Closed-walk bounds for the Γ-matrix Kitaev model on a 1/5-depleted simple cubic lattice, K = (1, 2, 3, 1)

Spins 3/2, each with five anticommuting Hermitian matrices Γ that square to 1, sit on an infinite simple cubic lattice with 1/5 of its sites removed. Its 3D cell has four sites (A1, A2, B1, B2), and B1(1,0,0) is B1 shifted by (1,0,0) cells. Each cell's nine bonds form four symmetry classes:
class 1, K₁ = 1: A1–B1, A1–B1(1,0,0), A2–B2, A2–B2(−1,0,0) (making chains)
class 2, K₂ = 2: A1–A2(0,1,0), A1–A2(1,1,0) (making chains)
class 3, K₃ = 3: A1–B2, A2–B1 (making dimers)
class 4, K₄ = 1: B1–B2(0,0,−1) (making dimers)
A site uses a different Γ for each of its bonds in H = Σ K ΓᵢΓⱼ. Bound the ground-state energy per site, e, without assuming a flux sector.

Bounds are rounded outwards (lower ones down, upper ones up), and any percentage after “over” down. Gaps come from the printed bounds.

Kitaev's mapping turns H into free Majorana fermions with conserved bond signs uᵢⱼ = −uⱼᵢ = ±1. For the best signs, e = −⟨|ε|⟩/2, averaged over the eigenvalues ε of Mᵢⱼ = iKuᵢⱼ. Row sums show |ε| ≤ 9. The moments μₙ = ⟨εⁿ⟩ count closed walks, and odd loops cancel against their reverses. Let w₁, w₂, w₃, w₄, w₅, w₆, w₇ be the mean product of iu around these loops, from −1 (π flux) to 1:
w₁: A1–B1–A2–B2, two squares a cell
w₂: A1–B1(1,0,0)–A1(1,0,0)–A2(1,1,0), two squares a cell
w₃: A1–B2–A2(1,0,0)–B1(1,0,0)–A1(1,0,0)–A2(1,1,0), four hexagons a cell
w₄: A1–B2–A2(1,0,0)–B2(1,0,0)–A1(1,0,0)–A2(1,1,0), two hexagons a cell
w₅: A1–B1–A2–B2–A2(1,0,0)–B1(1,0,0), two hexagons a cell
w₆: A1–A2(0,1,0)–B2(0,1,0)–A2(1,1,0)–A1(1,0,0)–B1(1,0,0), two hexagons a cell
w₇: A1–B1–B2(0,0,−1)–A2(1,0,−1)–B2(1,0,−1)–B1(1,0,0), one hexagon a cell
With ΣK² = 19 at A1 and 12 at B1,
  μ₂ = 31/2
  μ₄ = 811/2 + 36w₁ + 16w₂
  μ₆ = 12671 + 2268w₁ + 1416w₂ + 432w₃ + 216w₄ + 54w₅ + 24w₆ + 3w₇
  μ₈ = 860795/2 + 117000w₁ + 85856w₂ + 42048w₃ + 20736w₄ + 5760w₅ + 2944w₆ + 320w₇ + 11584v
where −1 ≤ v ≤ 1 averages the 60 further loops a cell that 8 steps can trace.

Cauchy–Schwarz gives e ≥ −√μ₂/2 ≥ −1.9686. An even polynomial that touches t = |ε| from above at 3 and 6 uses more:
  32076 + 6075t² − 108t⁴ + t⁶ − 26244t = (t − 3)²(t − 6)²(99 + 18t + t²) ≥ 0.
Averaging gives 26244⟨|ε|⟩ ≤ 190231/2 − 1620w₁ − 312w₂ + 432w₃ + 216w₄ + 54w₅ + 24w₆ + 3w₇, which is at most 195553/2, at w₁ = −1, w₂ = −1, w₃ = 1, w₄ = 1, w₅ = 1, w₆ = 1 and w₇ = 1. So e ≥ −195553/104976 > −1.8629.

For a trial sector, take u = 1 along each bond as listed, but −1 on A1–A2(1,1,0) and A1–B2, repeated in every cell. Then w₁ = −1, w₂ = −1, w₃ = 1, w₄ = −1, w₅ = 1, w₆ = 1 and w₇ = 1, and this sector has μ₄ = 707/2 and μ₆ = 9284. Hölder's inequality gives e ≤ −√(μ₂³/μ₄)/2 ≤ −1.6228, and polynomials under |ε| of degree 8 and 32 give −1.7703 and −1.8263. An uncertified band sum is −1.8269.

Any even polynomial above |ε| on [0, 9] bounds e from below once every loop is given its worst flux. A linear program picks one of each degree, and Sturm's theorem checks it. The last two columns describe the uncertified optimum, and like the gap they use the loop relations.
degree | loop types | e ≥ | with loop relations | relative gap to −1.8263 | touches at t | w₁, w₂, w₃, w₄
2 | 0 | −1.9686 | −1.9686 | 7.8% | 3.9 | –
4 | 2 | −1.9235 | −1.9235 | 5.3% | 3.7, 9.0 | −1, −1
6 | 7 | −1.8590 | −1.8436 | 0.95% | 2.5, 5.2 | −1, −1, 1, −1
8 | 27 | −1.8575 | −1.8406 | 0.78% | 2.4, 5.2, 9.0 | −1, −1, 1, −1
10 | 151 | −1.8552 | −1.8320 | 0.31% | 2.1, 4.3, 5.6 | −0.99, −0.99, 1, −0.99
Loops of types 1 and 3 merge into one of type 4, whose sign is their product. That relation requires −w₁ + w₃ + w₄ ≤ 1. Without the relations, the optimum at degree 6 has w₁ = −1, w₃ = 1 and w₄ = 1, which makes the left side 3.

The best lower bound is the table's entry for degree 10 with loop relations, from a separate polynomial that isn't printed. So −1.8320 ≤ e ≤ −1.8263. At degree 10 with the loop relations, w₁ ≥ −0.8 would force e ≥ −1.8260, so over 90% of those squares have π flux; and w₂ ≥ −0.03 would force e ≥ −1.8262, so over 51% of those squares have π flux; and w₃ ≤ 0.03 would force e ≥ −1.8262, so over 51% of those hexagons have zero flux. Only w₁, w₂ and w₃ were tested in this way.